Onsager's bound for 50 ions in an anisotropic harmonic trap

50 classical point ions move in three dimensions, each of charge q = 1. A pair at distance r has the energy qq′/r, and the trap gives each particle (x² + 2y² + 4z²)/2. Enclose the lowest energy E₀.

Bounds are rounded outwards (lower ones down, upper ones up), and the balanced spring constants down. Gaps come from the printed bounds.

Onsager's idea is to smear each charge over a ball of radius a. By Newton's theorem that can only lower the repulsions, and it adds the self-energy 3q²/(5a). The result is a charged fluid, whose energy is convex in its density, so it can't lie below the fluid's equilibrium.

The fluid. A uniform ellipsoid with charge Q = 50 cancels the trap if its semi-axes have the product 3Q/7 = 150/7 and its depolarizing factors are 1/7, 2/7 and 4/7. The semi-axes X, Y, Z = 4.85971, 2.87725, 1.53252 balance spring constants of 0.99999, 1.99999, 3.99998, just below the true ones, which keeps the bound valid. Its energy is 0.9Q² R_F(X², Y², Z²) = 2250 × 0.3304555 ≈ 743.52, with Carlson's elliptic integral.

Smearing also raises a particle's trap energy by (7/10)qa². The two costs are least at a³ = (3/7)q, when the ball has the fluid's density, and then total 0.9q²/a. So a = 0.7539, and with the unrounded a each particle costs 1.19372. Subtracting 59.69 gives E₀ ≥ 683.83.

The best of 300 numerical descents gives 683.83 ≤ E₀ ≤ 685.01. Smearing adds 5.684 to each of its second moments Σqx², which the table compares with the fluid's.
axis | fluid's edge | farthest particle | fluid's moment | crystal's | smeared crystal's
x | 4.86 | 4.14 | 236.2 | 229.9 | 235.6
y | 2.88 | 2.30 | 82.79 | 77.13 | 82.81
z | 1.53 | 1.04 | 23.49 | 18.12 | 23.80

Overlapping balls account for 13.2% of the gap (uncertified, from unrounded values): 160 pairs within 1.51, the closest at 1.18. The rest is the smeared crystal's energy above the fluid's. Relative to the correlation energy, 58.51, by which the crystal undercuts the 743.52 of the fluid, the gap is 2.0%. Other shapes, each at its best size, do no better:
smearing | lower bound | gap
hollow spheres | 680.85 | 7.1%
Gaussian clouds | 681.81 | 5.5%

By the virial theorem the trap holds a third of E₀, so in any ground state its energy is between 227.94 and 228.34.